Raising a 2-RDM bound without knowing the answer: 5 electrons in 6 orbitals of the radical [SiH3][Ga][SiH3]

The radical GaH₆Si₂ (SMILES [SiH3][Ga][SiH3], with its heavy atoms numbered from the left). Bond lengths in Å: Si1–Ga, Ga–Si3 2.60. We keep 5 electrons in 6 delocalized ROHF/def2-SVP orbitals of the doublet, named by their main parts, and freeze the other 60. Filled in the mean field: 1 = σ(Si1–Ga) + σ(Ga–Si3), 2 = σ(Si1–Ga) − σ(Ga–Si3). Half filled: 3 = sp(Ga). Empty: 4 = p(Ga), 5 = σ*(Si1–Ga) − σ*(Ga–Si3), 6 = σ*(Si1–Ga) + σ*(Ga–Si3).

H = Σ h_pq E_pq + ½ Σ (pq|rs)(E_pq E_rs − δ_qr E_ps), where E_pq = a_p†a_q + b_p†b_q, and a and b annihilate up and down electrons. Our bounds are for this finite model, defined by these rounded integrals, with h_pq = h_qp, (pq|rs) = (qp|rs) = (rs|pq) and all others zero. All energies are in millihartree.
h11 = −1667, h22 = −1489, h33 = −1266, h44 = −1251, h55 = −1139, h66 = −1027, h13 = −41, h15 = 129, h26 = 93, h35 = −4
(11|11) = 336, (11|22) = 313, (11|33) = 273, (11|44) = 294, (11|55) = 297, (11|66) = 292, (22|22) = 319, (22|33) = 246, (22|44) = 253, (22|55) = 281, (22|66) = 281, (33|33) = 314, (33|44) = 276, (33|55) = 235, (33|66) = 267, (44|44) = 323, (44|55) = 253, (44|66) = 263, (55|55) = 286, (55|66) = 259, (66|66) = 283
(12|12) = 103, (13|13) = 42, (14|14) = 43, (15|15) = 49, (16|16) = 30, (23|23) = 22, (24|24) = 8, (25|25) = 43, (26|26) = 44, (34|34) = 27, (35|35) = 17, (36|36) = 37, (45|45) = 19, (46|46) = 13, (56|56) = 44
(11|13) = −2, (11|15) = −42, (11|26) = −29, (11|35) = 2, (22|13) = −17, (22|15) = −8, (22|26) = −2, (22|35) = −13, (33|13) = 46, (33|15) = −19, (33|26) = −39, (33|35) = 22, (44|13) = 31, (44|15) = −49, (44|26) = −46, (44|35) = 13, (55|13) = −17, (55|15) = −34, (55|26) = −5, (55|35) = −3, (66|13) = 17, (66|15) = −15, (66|26) = −25, (66|35) = −1
(12|16) = −9, (12|23) = −30, (12|25) = 46, (12|36) = −46, (12|56) = 57, (13|15) = −3, (13|26) = −29, (13|35) = 14, (14|34) = 23, (14|45) = −24, (15|26) = 30, (15|35) = −15, (16|23) = −15, (16|25) = 17, (16|36) = 10, (16|56) = 6, (23|25) = −22, (23|36) = 5, (23|56) = −25, (24|46) = −9, (25|36) = −25, (25|56) = 33, (26|35) = −18, (34|45) = −6, (36|56) = −24

We want a good lower bound on the energy E of the lowest doublet, and will compare with a trial state only at the end. The variational 2-RDM (two-electron reduced density matrix) lower bound, or bootstrap, is a semidefinite program. Its unknowns are the one- and two-body moments (expectation values), and it minimizes ⟨H⟩ under conditions that the true state meets. The moments that it finds, the minimizer, need not be those of any state. They can be taken real, and averaged over spin rotations and the changes of orbitals' signs that leave H unchanged. For an open shell, averaging over rotations makes the program smaller but the bound weaker. We start with the sum rules ⟨N⟩ = 5, ⟨E_pq N⟩ = 5⟨E_pq⟩ and ⟨S²⟩ = ¾, and with ⟨O†O⟩ ≥ 0 for every O that removes two electrons (the P condition), adds two (Q) or moves one (G). At each step we try further conditions, going on to larger ones, up to a limit, if none gains much. We shortlist them by their results, and from that list keep the cheapest that gains at least three quarters as much as the best.

For orbital 1, say, α1 = a1†a1, β1 = b1†b1, α1′ = 1 − α1, n1 = E11, m1 = 2 − n1, q1 = n1 − 1, S1 is its spin, and s1 and d1 project on single and double occupation. Numbers are computed in floating point unless they are called proved. Proved bounds are rounded outwards. Unproved energies and gains can be off by 1 in their last digit, as we round them so that they add up. Working uses the printed numbers, an expectation value given without working uses the unrounded moments, and a 0 may be a small number rounded.

Step 1. P, Q and G give −4932.196. We show a few of the moments, rounded, in units of 10⁻⁴.
moment | meaning | minimizer
n5 | electrons in orbital 5 | 359
m2 | holes in orbital 2 | 351
m1 | holes in orbital 1 | 343
m2n5 | holes in orbital 2 times electrons in orbital 5 | 549
m1n5 | holes in orbital 1 times electrons in orbital 5 | 471
m1m2 | holes in orbital 1 times holes in orbital 2 | 467
S1·S3 | spin correlation of orbital 1 and sp(Ga) | −34
S2·S3 | spin correlation of orbital 2 and sp(Ga) | 33
S3·S4 | spin correlation of sp(Ga) and p(Ga) | 32
E51² | a pair from orbital 1 to orbital 5 | −1574
E41² | a pair from orbital 1 to p(Ga) | −1493
E52² | a pair from orbital 2 to orbital 5 | −1397

Erdahl's T1 condition is ⟨O†O + OO†⟩ ≥ 0 for any sum O of products of three annihilators. The three-body terms cancel. T2 is like T1, but for products of a creator followed by two annihilators. The negative eigenvalues of the whole T1 matrix, over spin orbitals, add up to −2147 in those units, with most weight on products of the orbitals 235 (8%), 125 (8%), 256 (7%) and 145 (6%). Those of T2 add up to −12037, led by 1†25 (5%), 5†16 (3%), 2†15 (3%) and 2†26 (3%).

To find the numbered tests, we scan thousands of simple inequalities at the minimizer, and pick a few that it breaks, favouring short ones with a large estimated gain.

(1) While p(Ga) holds one electron, the other orbitals have spin 0 or 1, to make ½ in all. Then S4·S = ½(S² + S4² − (S − S4)²) is ¾ or −¼. So S4·S ≤ ¾ s4.
⟨S4·S⟩ = ⟨¾ s4 + S1·S4 + S2·S4 + S3·S4 + S4·S5 + S4·S6⟩ = ¾(12) + 3 + (−1) + 32 + 5 + 2 = 50
⟨¾ s4 − S4·S⟩ = ¾(12) − 50 = −41, which is impossible.

(2) The spin of sp(Ga) can couple to p(Ga) only while that holds one electron, and S3·S4 is −¾ in a singlet and ¼ in a triplet. So S3·S4 ≤ ¼ s4.
⟨¼ s4 − S3·S4⟩ = ¼(12) − 32 = −29, which is impossible.

T2′ extends T2 by letting each of its two squares add its own single annihilators, on any of the same orbitals, to O. Braces limit O to some orbitals. Three sets in braces give the orbitals for each of O's three factors. Doublet or quartet limits O to that spin. We can ask that a few orbitals have a positive reduced density matrix, with only the electron numbers and spins that the other orbitals can complete. Its higher moments are new unknowns, shared with any other condition on those orbitals.
A condition's cost is its number of Lagrange multipliers: one for an equation or inequality, and r(r + 1)/2 for each spin block with r rows, which makes 2034 for P, Q and G. Its least eigenvalue is that of its matrix at the current minimizer, in the moments' units, with a row for each distinct product of operators. Its gain is the rise in the bound when we add it and solve again. A density matrix has a row for each allowed state. Higher moments are chosen to make the least eigenvalue as large as possible, even where kept conditions share them.
To search for good orbitals for a type of condition, we estimate the gains of many choices, solve with up to three of the most promising, and list the best. Other candidates may just take the orbitals of a numbered test. In all we solve with 14 conditions, and list 8.
condition | cost | least eigenvalue | gain
(2) alone | 1 | – | 0.100
(1) for every choice of orbitals | 6 | – | 0.193
density matrix of {3,4} | 15 | −15 | 0.100
T1 on {1,4,5} | 37 | −21 | 0.045
doublet T2 on {1,3,5}†{6}{1,3,5} | 171 | −55 | 0.630
quartet T2 on {1,2,3}†{1,2,6}{2,5,6} | 171 | −87 | 1.537
density matrices of {1,3,5} and {1,3,6} | 208 | −6.2 | 1.410
T2′ on {1,6}†{1,3}{1,6} | 231 | −37 | 0.232
We keep quartet T2 on {1,2,3}†{1,2,6}{2,5,6}, and the bound rises to −4930.659.

Step 2. From here on we mostly pick moments that have changed a lot, or that a test below depends on.
moment | meaning | last minimizer | minimizer
n4 | electrons in p(Ga) | 238 | 212
m1m2 | holes in orbital 1 times holes in orbital 2 | 467 | 345
m1q3 | holes in orbital 1 times excess electrons in sp(Ga) | −76 | −160
S1·S6 | spin correlation of orbital 1 and orbital 6 | 25 | 35
E61E52 | electrons from orbital 1 to orbital 6 and from orbital 2 to orbital 5 | 12 | −222

The negative eigenvalues of T1 add up to −1355, led by 125 (11%), 235 (9%), 146 (7%) and 145 (6%). Those of T2 add up to −8069, led by 2†15 (3%), 5†26 (3%), 1†15 (3%) and 1†13 (3%).

(3) The spin of orbital 6 can couple to orbital 1 only while that holds one electron. So S1·S6 ≤ ¼ s1.
⟨¼ s1 − S1·S6⟩ = ¼(55) − 35 = −21.25, which is impossible.

(4) X = β3 + α4 − β4 takes integer values, so X(X − 1) ≥ 0.
⟨½X(X − 1)⟩ = ⟨β4 + β3α4 − β3β4 − α4β4⟩ = 106 + 14 − 23 − 104 = −7, which is impossible.

We solve with 13 conditions, and list 9.
condition | cost | least eigenvalue | gain
(4) alone | 1 | – | 0.014
density matrix of {3,4} | 15 | −6.1 | 0.019
(3) for every choice of orbitals | 30 | – | 0.279
density matrices of {1,3,5} and {1,3,6} | 208 | −5.4 | 1.409
T1 on {2,3,5,6} | 220 | −56 | 0.471
density matrices of {1,3,5}, {1,3,6} and {1,5,6} | 312 | −5.4 | 1.501
T2′ on {1,3,5}†{1,5}{3,5} | 423 | −55 | 0.882
quartet T2 on {3,5,6}†{1,3,5,6}{2,3,5,6} | 465 | −52 | 0.954
doublet T2 on {1,3}†{1,6}{2,3,5,6} | 465 | −56 | 0.812
We keep the density matrices of {1,3,5} and {1,3,6}, and the bound rises to −4929.250.

Step 3.
moment | meaning | last minimizer | minimizer
n5 | electrons in orbital 5 | 359 | 319
S1·S3 | spin correlation of orbital 1 and sp(Ga) | −43 | −17
S1·S6 | spin correlation of orbital 1 and orbital 6 | 35 | 15
E53 | an electron from sp(Ga) to orbital 5 | −197 | −200
E61E25 | electrons from orbital 1 to orbital 6 and from orbital 5 to orbital 2 | −15 | 13

The negative eigenvalues of T1 add up to −937, led by 125 (10%), 226 (8%), 235 (8%) and 124 (6%). Those of T2 add up to −5907, led by 5†26 (4%), 6†26 (3%), 2†15 (3%) and 6†15 (3%).

(5) This tests the amplitude for moving two electrons from orbital 2 and sp(Ga) to orbitals 5 and 6 with the T2 operators u = b6†a2a6, v = b6†a1a5, w = b5†a3a6 and x = b3†a5a6, writing (u,v) for ⟨u†v + vu†⟩.
(u,u) = ⟨α2α6β6′ + α2′α6′β6⟩ = ⟨α6 − α2′α6 + α2′β6 − α6β6⟩ = 101 − 89 + 74 − 65 = 21
(v,v) = ⟨α1α5β6′ + α1′α5′β6⟩ = ⟨α5 − α1′α5 + α1′β6 − α5β6⟩ = 160 − 97 + 70 − 80 = 53
(w,w) = ⟨α3β5′α6 + α3′β5α6′⟩ = ⟨β5 − α3β5 + α3α6 − β5α6⟩ = 160 − 64 + 21 − 80 = 37
(x,x) = ⟨β3′α5α6 + β3α5′α6′⟩ = ⟨β3 − β3α5 − β3α6 + α5α6⟩ = 4965 − 64 − 34 + 51 = 4918
(u,v) = ⟨a2†a6†a5a1⟩ = −21
(u,w) = ⟨−a3†b6†b5a2⟩ = −23
(u,x) = ⟨−a5†b6†b3a2⟩ = −320
(v,w) = 0
(v,x) = ⟨a6†b6†b3a1⟩ = −254
(w,x) = ⟨−a5†b5†b3a3⟩ = −11
For O = 11u + 6v + 4w + x, (O,O) = 121(21) + 36(53) + 16(37) + 4918 + 132(−21) + 88(−23) + 22(−320) + 48(0) + 12(−254) + 8(−11) = −5013, which is impossible.

We solve with 14 conditions, and list 7.
condition | cost | least eigenvalue | gain
(5) alone | 1 | – | 0.259
density matrices of {1,3,5}, {1,3,6} and {1,5,6} | 312 | −0.80 | 0.092
density matrices of {1,3,4}, {1,4,5}, {2,4,6} and {3,5,6} | 416 | −1.8 | 0.546
quartet T2 on {1,3,5,6}†{1,3,5,6}{2,3,5,6} | 820 | −54 | 1.516
T1 on {1,2,3,5,6} | 875 | −62 | 1.480
T2′ on {2,6}†{2,3,5,6}{2,3,5,6} | 898 | −25 | 0.400
doublet T2 on {1,2,6}†{2,3,6}{3,5,6} | 903 | −46 | 0.518
The last addition has cut the gain of the density matrices of {1,3,5}, {1,3,6} and {1,5,6} from 1.501 to 0.092. We keep quartet T2 on {1,3,5,6}†{1,3,5,6}{2,3,5,6}, and the bound rises to −4927.734.

Step 4.
moment | meaning | last minimizer | minimizer
d6 | orbital 6 doubly occupied | 65 | 37
m2n4 | holes in orbital 2 times electrons in p(Ga) | 199 | 344
n4n6 | electrons in p(Ga) times electrons in orbital 6 | 84 | 202
n5n6 | electrons in orbital 5 times electrons in orbital 6 | 263 | 131
E41E43 | electrons from orbital 1 to p(Ga) and from sp(Ga) to p(Ga) | −703 | −808

The negative eigenvalues of T1 add up to −867, led by 124 (12%), 224 (10%), 134 (5%) and 226 (5%). Those of T2 add up to −4756, led by 6†24 (4%), 5†24 (4%), 2†15 (4%) and 1†24 (3%).

(6) An orbital that is empty or doubly occupied acts as a spin ½ (Anderson's pseudospin), which adding a pair flips. W = ¼[(n4 − 1)(n6 − 1) + (E46² + E64²)] is a product of the pseudospins of p(Ga) and orbital 6. It is ¼ or −¾ if neither is singly occupied, and otherwise 0. So W ≤ ¼(1 − s6).
⟨¼(1 − s6) − W⟩ = ⟨¼ n4 + ½ d6 − ¼ n4n6 − ½ E64²⟩ = ¼(230) + ½(37) − ¼(202) − ½(74) = −11.5, which is impossible.

We solve with 16 conditions, and list 11.
condition | cost | least eigenvalue | gain
(6) alone | 1 | – | 0.020
(6) for every choice of orbitals | 30 | – | 0.020
T2′ on {4}†{4,5}{1,3,4} | 205 | −28 | 0.101
density matrices of {1,4,5}, {1,4,6} and {2,4,6} | 312 | −3.0 | 0.275
doublet T2 on {1,3,5}†{2,6}{1,3,5} | 666 | −36 | 0.459
quartet T2 on {1,3,4,5}†{1,4,5,6}{2,4,5,6} | 820 | −29 | 0.148
T1 on {1,2,3,5,6} | 875 | −36 | 0.778
density matrices of {1,2,3,4} and {1,2,3,5} | 1692 | −3.1 | 1.977
all of T1 | 2695 | −56 | 1.751
T2′ on {2,3,4,5}†{1,2,5}{1,2,4,5} | 2785 | −46 | 0.202
quartet T2 on {1,2,4,5,6}†{1,3,4,5,6}{2,3,4,5,6} | 2850 | −47 | 0.400
We keep the density matrices of {1,2,3,4} and {1,2,3,5}, and the bound rises to −4925.757.

Step 5.
moment | meaning | last minimizer | minimizer
m1 | holes in orbital 1 | 292 | 274
m2n4 | holes in orbital 2 times electrons in p(Ga) | 344 | 65
n4n5 | electrons in p(Ga) times electrons in orbital 5 | 243 | 7
E62 | an electron from orbital 2 to orbital 6 | 77 | 91
E61² | a pair from orbital 1 to orbital 6 | −604 | −669

The negative eigenvalues of T1 add up to −235, led by 126 (13%), 236 (11%), 145 (10%) and 125 (9%). Those of T2 add up to −1470, led by 4†26 (6%), 5†26 (6%), 2†26 (5%) and 2†25 (5%).

(7) This tests the amplitude for moving two electrons from orbitals 1 and 5 to orbitals 2 and 6 with the T1 operators u = a1a4b5, v = b1a4a5, w = a2a4b6 and x = b2a4a6.
(u,u) = ⟨α1α4β5 + α1′α4′β5′⟩ = ⟨α1′ − α1′α4 − α1′β5 + α4β5⟩ = 137 − 61 − 57 + 2 = 21
(v,v) = ⟨β1α4α5 + β1′α4′α5′⟩ = ⟨β1′ − β1′α4 − β1′α5 + α4α5⟩ = 137 − 61 − 57 + 1 = 20
(w,w) = ⟨α2α4β6 + α2′α4′β6′⟩ = ⟨α2′ − α2′α4 − α2′β6 + α4β6⟩ = 148 − 17 − 61 + 19 = 89
(x,x) = ⟨β2α4α6 + β2′α4′α6′⟩ = ⟨β2′ − β2′α4 − β2′α6 + α4α6⟩ = 148 − 16 − 61 + 22 = 93
(u,v) = ⟨−a1†b5†b1a5⟩ = −2
(u,w) = ⟨a2†b6†b5a1⟩ = −38
(u,x) = ⟨−a6†b2†b5a1⟩ = 20
(v,w) = ⟨−a2†b6†b1a5⟩ = 20
(v,x) = ⟨a6†b2†b1a5⟩ = −38
(w,x) = ⟨−a2†b6†b2a6⟩ = −12
For O = 2u − 2v + w − x, (O,O) = 4(21) + 4(20) + 89 + 93 − 8(−2) + 4(−38) − 4(20) − 4(20) + 4(−38) − 2(−12) = −78, which is impossible.

We solve with 16 conditions, and list 11.
condition | cost | least eigenvalue | gain
(7) with any coefficients | 10 | −7.4 | 0.044
T1 on {4}{1,2}{5,6} | 46 | −7.5 | 0.044
quartet T2 on {1,2,5,6}†{2,4,5,6}{3,4,5,6} | 820 | −11 | 0.153
density matrix of {1,2,5,6} | 846 | −0.48 | 0.807
T1 on {1,2,3,5,6} | 875 | −21 | 0.568
all of T1 | 2695 | −25 | 0.918
doublet T2 on {1,2,3,5,6}†{1,2,5,6}{1,2,5,6} | 3240 | −17 | 0.474
quartet T2 | 4095 | −18 | 0.619
T2′ on {1,2,3,5,6} | 10455 | −53 | 1.989
doublet T2 | 23436 | −35 | 1.575
all of T2 | 27531 | −35 | 1.607
We keep T2′ on {1,2,3,5,6}, and the bound rises to −4923.768.

Step 6.
moment | meaning | last minimizer | minimizer
m2n6 | holes in orbital 2 times electrons in orbital 6 | 267 | 184
n4n6 | electrons in p(Ga) times electrons in orbital 6 | 82 | 3
q3n6 | excess electrons in sp(Ga) times electrons in orbital 6 | −66 | −11
E52² | a pair from orbital 2 to orbital 5 | −1187 | −1241
E61E25 | electrons from orbital 1 to orbital 6 and from orbital 5 to orbital 2 | −3 | 17

The negative eigenvalues of T1 add up to −11, led by 233 (27%), 145 (15%), 125 (14%) and 134 (12%). Those of T2 add up to −23, led by 4†14 (31%), 4†45 (30%), 4†46 (11%) and 4†24 (8%).

condition | cost | least eigenvalue | gain
density matrices of {1,2,6}, {1,4,5}, {1,4,6} and {2,4,6} | 416 | −0.44 | 0.024
all of T1 | 2695 | −3.0 | 0.027
doublet T2 | 23436 | −4.5 | 0.032
We keep the density matrices of {1,2,6}, {1,4,5}, {1,4,6} and {2,4,6}, and the bound rises to −4923.744.

We stop here, as the conditions' gains have become small next to their total so far.

How much is still missing? The bound has risen by 8.452, while the sum of T2's negative eigenvalues, in units of 10⁻⁴, has gone from −12037 to −33. But that sum can't see what T2 itself misses, so a small one doesn't mean a small gap. To know, we need an upper bound.
A configuration lists the number of electrons in each orbital. The upper bound comes from a trial state, here the lowest doublet eigenvector, at −4923.303. Its main configurations, with their weights rounded down, are 221000 97.1%, 111011 0.38%, 201020 0.37%, 021200 0.27%, 210011 0.26%, 120200 0.25%. So the gap was 8.893 and is now 0.441, with 95% of it closed.

These six additions cost 13762. Leaving out each addition in turn would lose 0.000, 0.000, 0.000, 0.537, 1.702 and 0.024. So quartet T2 on {1,3,5,6}†{1,3,5,6}{2,3,5,6}, for one, could now be dropped. For comparison, P, Q and G would leave 4.041 with all of T1 at a cost of 2695, or 0.193 with all of T2′ at a cost of 30201.

For the member of the multiplet with Sz = S, which S₊ annihilates, instead of the average over rotations, P, Q and G alone would cost 5772 and leave an energy gap of 3.752.

For the conditions that we kept, the Lagrange multipliers write H as a constant plus terms with nonnegative expectation values (a sum-of-squares certificate, too long to print). Rounding them and the trial state, checking in exact arithmetic and rounding the result outwards proves −4923.745 ≤ E ≤ −4923.302.
Evaluating the certificate in the trial state shows where the remaining gap is, rounded so as to add up: 0.028 in P, 0.058 in Q, 0.031 in G, 0.001 in the density matrices of {1,3,5} and {1,3,6}, 0.091 in the density matrices of {1,2,3,4} and {1,2,3,5} and 0.232 in T2′ on {1,2,3,5,6}. The other conditions have under 0.001 each.